Density-matrix bounds for HBeO as O–Be–H bends, (5e, 5o)

The model geometry is linear, with these bond lengths in Å: Be–O 1.49; Be–H 1.33. From there the angle O–Be–H is set to θ = 90°, 105°, 120°, 135°, 150°, 165° and 180°. At each point H is the Coulomb Hamiltonian of 5 electrons in the 5 natural orbitals of a ²A′ CASSCF/cc-pVDZ solution, with 4 inner orbitals (4 a′) kept full. This finite model is defined by its integrals in double precision, and its lower bounds say nothing about the continuum.

Orbitals at 165° (Cs labels; main atomic weights; outer means beyond the valence shells):
1 (a′): on O; O 2p 79%, O 2s 10%
2 (a″): O 2pπ
3 (a′): O 2p
4 (a″): partly outer O p
5 (a′): partly outer

E(θ) is H's lowest doublet eigenvalue, in millihartree (mEh) from −90.065 hartree. The correlation energy will mean its depth below Φ, the high-spin determinant of these orbitals with most weight in that state. How do the lower bounds hold up along this path, and what do they prove about its shape?

Energy bounds are rounded outwards (lower ones down, upper ones up). The gaps and percentages that follow come from the printed numbers.

⟨H⟩ is linear in the one- and two-electron density matrices (the moments), so its minimum under conditions that every state obeys is a lower bound, here certified in interval arithmetic. The minimizing moments are called the optimum. With annihilators a, occupations n = a†a and their total N, ⟨B†B⟩ ≥ 0 for any linear combination B of monomials aa (D), a†a† (Q) or a†a (G). For aaa (T1) or a†aa (T2), the three-electron terms cancel in ⟨B†B + BB†⟩ ≥ 0. With S_z = S = 1/2, the sum rules are ⟨X(N↑ − 3)⟩ = ⟨X(N↓ − 2)⟩ = ⟨XS₊⟩ = 0 for X = 1 or a†a.

Full CI gives the trial state Ψ (²A′), which is numerically exact, so the gaps below are the lower bounds' own slack.
θ | natural occupations | weight of Φ | correlation energy | E ≤
90° | 1.97 1.97 1.00 0.03 0.03 | 0.97 | 55.7 | 11.744
105° | 1.98 1.97 1.00 0.03 0.02 | 0.97 | 54.0 | −9.838
120° | 1.98 1.98 1.00 0.02 0.02 | 0.98 | 52.8 | −26.012
135° | 1.98 1.98 1.00 0.02 0.02 | 0.98 | 51.9 | −37.809
150° | 1.98 1.98 1.00 0.02 0.02 | 0.98 | 51.4 | −46.039
165° | 1.98 1.98 1.00 0.02 0.02 | 0.98 | 51.1 | −51.079
180° | 1.98 1.98 1.00 0.02 0.02 | 0.98 | 51.0 | −52.815

Lower bounds, with each gap as a share of the correlation energy:
θ | DQ | DQG | DQG+T1 | DQG+T1+T2
90° | −118.0 (233%) | 10.755 (1.8%) | 11.128 (1.1%) | 11.583 (0.29%)
105° | −134.7 (231%) | −10.772 (1.7%) | −10.399 (1.0%) | −9.981 (0.26%)
120° | −147.5 (230%) | −26.905 (1.7%) | −26.534 (0.99%) | −26.141 (0.24%)
135° | −157.1 (230%) | −38.670 (1.7%) | −38.304 (0.95%) | −37.929 (0.23%)
150° | −163.9 (229%) | −46.879 (1.6%) | −46.518 (0.93%) | −46.154 (0.22%)
165° | −168.3 (229%) | −51.905 (1.6%) | −51.548 (0.92%) | −51.190 (0.22%)
180° | −169.7 (229%) | −53.637 (1.6%) | −53.282 (0.92%) | −52.926 (0.22%)
mean seconds | 0.03 | 0.07 | 0.1 | 0.5

Next is the DQG optimum, uncertified. An eigenvalue is the least value of a condition's mean square over B with coefficients of norm 1 (– if above −10⁻⁵).
θ | DQG gap | largest difference from Ψ's occupations | T1 eigenvalue | T2 eigenvalue | gap closed by T1
90° | 0.989 | 0.0016 | −0.0014 | −0.0018 | 38%
105° | 0.934 | 0.0018 | −0.0016 | −0.0021 | 40%
120° | 0.893 | 0.0019 | −0.0016 | −0.0021 | 42%
135° | 0.861 | 0.0018 | −0.0015 | −0.0020 | 43%
150° | 0.840 | 0.0018 | −0.0014 | −0.0020 | 43%
165° | 0.826 | 0.0018 | −0.0014 | −0.0020 | 43%
180° | 0.822 | 0.0017 | −0.0014 | −0.0020 | 43%

At 90°, where the DQG gap is largest in mEh, Ψ has the leading weights |22100⟩ 0.973, |11111⟩ 0.011, |20120⟩ 0.0072 (digits are occupations of that point's natural orbitals, in order). The DQG optimum violates T1, for example on orbitals 1 [on O], 2 [O 2pπ], 4 [partly outer O p] and 5 [σ*(Be–O)]. Take B₁ = a₅↓a₂↑a₁↑ and B₂ = a₄↑a₂↓a₂↑ (braces are anticommutators).
rounded mean of | Ψ | DQG
{B₁†, B₁} = n₁↑n₂↑n₅↓ + (1−n₁↑)(1−n₂↑)(1−n₅↓) = 1 − n₁↑ − n₂↑ − n₅↓ + n₁↑n₂↑ + n₁↑n₅↓ + n₂↑n₅↓ | 0.0036 | 0.0034
{B₂†, B₂} = n₂↑n₂↓n₄↑ + (1−n₂↑)(1−n₂↓)(1−n₄↑) | 0.0003 | −0.0001
{B₁†, B₂} = −[n₂↑ + (1−n₂↑)]a†₁↑a†₅↓a₄↑a₂↓ = −a†₁↑a†₅↓a₄↑a₂↓ | 0.0010 | 0.0013
The last column's −0.0001 for B₂ is already impossible, and the cross term makes it worse. For B = B₁ − 2B₂, ⟨B†B + BB†⟩ = 0.0034 − 4×0.0001 − 4×0.0013 = −0.0022, against 0.0008 in Ψ. Alone, this 2×2 block gives E ≥ 10.767, closing 1.2% of the gap.

That optimum also violates T2, for example on orbitals 1 [on O], 2 [O 2pπ], 3 [O 2p], 4 [partly outer O p] and 5 [σ*(Be–O)]. Take B₁ = a†₃↓a₂↑a₁↑ and B₂ = a†₃↓a₅↑a₄↑.
rounded mean of | Ψ | DQG
{B₁†, B₁} = n₁↑n₂↑(1−n₃↓) + (1−n₁↑)(1−n₂↑)n₃↓ = n₃↓ + n₁↑n₂↑ − n₁↑n₃↓ − n₂↑n₃↓ | 0.9749 | 0.9752
{B₂†, B₂} = (1−n₃↓)n₄↑n₅↑ + n₃↓(1−n₄↑)(1−n₅↑) | 0.0018 | 0.0007
{B₁†, B₂} = [(1−n₃↓) + n₃↓]a†₁↑a†₂↑a₅↑a₄↑ = a†₁↑a†₂↑a₅↑a₄↑ | −0.0393 | −0.0401
In the last column the cross term's size exceeds the Cauchy–Schwarz limit √(0.9752×0.0007) = 0.0261. For B = B₁ + 17B₂, ⟨B†B + BB†⟩ = 0.9752 + 289×0.0007 − 34×0.0401 = −0.1859, against 0.1589 in Ψ. Alone, this 2×2 block gives E ≥ 10.760, closing 0.5% of the gap.

At 165°, Ψ has the leading weights |22100⟩ 0.977, |11111⟩ 0.0090, |20120⟩ 0.0063. The DQG optimum violates T1, for example on orbitals 1 [on O], 2 [O 2pπ], 4 [partly outer O p] and 5 [partly outer]. Take B₁ = a₄↓a₁↓a₁↑ and B₂ = a₅↑a₂↓a₁↓.
rounded mean of | Ψ | DQG
{B₁†, B₁} = n₁↑n₁↓n₄↓ + (1−n₁↑)(1−n₁↓)(1−n₄↓) = 1 − n₁↑ − n₁↓ − n₄↓ + n₁↑n₁↓ + n₁↑n₄↓ + n₁↓n₄↓ | 0.0119 | 0.0118
{B₂†, B₂} = n₁↓n₂↓n₅↑ + (1−n₁↓)(1−n₂↓)(1−n₅↑) | 0.0028 | 0.0017
{B₁†, B₂} = −[n₁↓ + (1−n₁↓)]a†₁↑a†₄↓a₅↑a₂↓ = −a†₁↑a†₄↓a₅↑a₂↓ | 0.0055 | 0.0055
In the last column the cross term's size exceeds the Cauchy–Schwarz limit √(0.0118×0.0017) = 0.0045. For B = B₁ − 2B₂, ⟨B†B + BB†⟩ = 0.0118 + 4×0.0017 − 4×0.0055 = −0.0034, against 0.0011 in Ψ. Alone, this 2×2 block gives E ≥ −51.902, closing 0.4% of the gap.

That optimum also violates T2, for example on orbitals 1 [on O], 2 [O 2pπ], 3 [O 2p], 4 [partly outer O p] and 5 [partly outer]. Take B₁ = a†₃↓a₂↑a₁↑ and B₂ = a†₃↓a₅↑a₄↑.
rounded mean of | Ψ | DQG
{B₁†, B₁} = n₁↑n₂↑(1−n₃↓) + (1−n₁↑)(1−n₂↑)n₃↓ = n₃↓ + n₁↑n₂↑ − n₁↑n₃↓ − n₂↑n₃↓ | 0.9791 | 0.9797
{B₂†, B₂} = (1−n₃↓)n₄↑n₅↑ + n₃↓(1−n₄↑)(1−n₅↑) | 0.0015 | 0.0005
{B₁†, B₂} = [(1−n₃↓) + n₃↓]a†₁↑a†₂↑a₅↑a₄↑ = a†₁↑a†₂↑a₅↑a₄↑ | 0.0361 | 0.0360
In the last column the cross term's size exceeds the Cauchy–Schwarz limit √(0.9797×0.0005) = 0.0221. For B = B₁ − 18B₂, ⟨B†B + BB†⟩ = 0.9797 + 324×0.0005 − 36×0.0360 = −0.1543, against 0.1655 in Ψ. Alone, this 2×2 block gives E ≥ −51.902, closing 0.4% of the gap.

At 180°, Ψ has the leading weights |22100⟩ 0.978, |11111⟩ 0.0090, |20120⟩ 0.0063. The DQG optimum violates T1, for example on orbitals 1 [on O], 2 [O 2pπ], 4 [partly outer O p] and 5 [partly outer]. Take B₁ = a₄↓a₁↓a₁↑ and B₂ = a₅↑a₂↓a₁↓.
rounded mean of | Ψ | DQG
{B₁†, B₁} = n₁↑n₁↓n₄↓ + (1−n₁↑)(1−n₁↓)(1−n₄↓) = 1 − n₁↑ − n₁↓ − n₄↓ + n₁↑n₁↓ + n₁↑n₄↓ + n₁↓n₄↓ | 0.0118 | 0.0117
{B₂†, B₂} = n₁↓n₂↓n₅↑ + (1−n₁↓)(1−n₂↓)(1−n₅↑) | 0.0028 | 0.0017
{B₁†, B₂} = −[n₁↓ + (1−n₁↓)]a†₁↑a†₄↓a₅↑a₂↓ = −a†₁↑a†₄↓a₅↑a₂↓ | −0.0055 | −0.0055
In the last column the cross term's size exceeds the Cauchy–Schwarz limit √(0.0117×0.0017) = 0.0045. For B = B₁ + 2B₂, ⟨B†B + BB†⟩ = 0.0117 + 4×0.0017 − 4×0.0055 = −0.0035, against 0.0010 in Ψ. Alone, this 2×2 block gives E ≥ −53.634, closing 0.4% of the gap.

One point's lower bound and another's upper bound enclose E(90°) − E(180°), which the trial energies put at 64.559.
conditions | at least | at most | width over that
DQG | 10.755 − (−52.815) = 63.57 | 11.744 − (−53.637) = 65.381 | 2.8%
DQG+T1 | 11.128 − (−52.815) = 63.943 | 11.744 − (−53.282) = 65.026 | 1.7%
DQG+T1+T2 | 11.583 − (−52.815) = 64.398 | 11.744 − (−52.926) = 64.67 | 0.42%
DQG proves that 180° is the lowest of these points in this orbital space, whereas DQ cannot rule out 90°, 105°, 120°, 135°, 150° or 165°.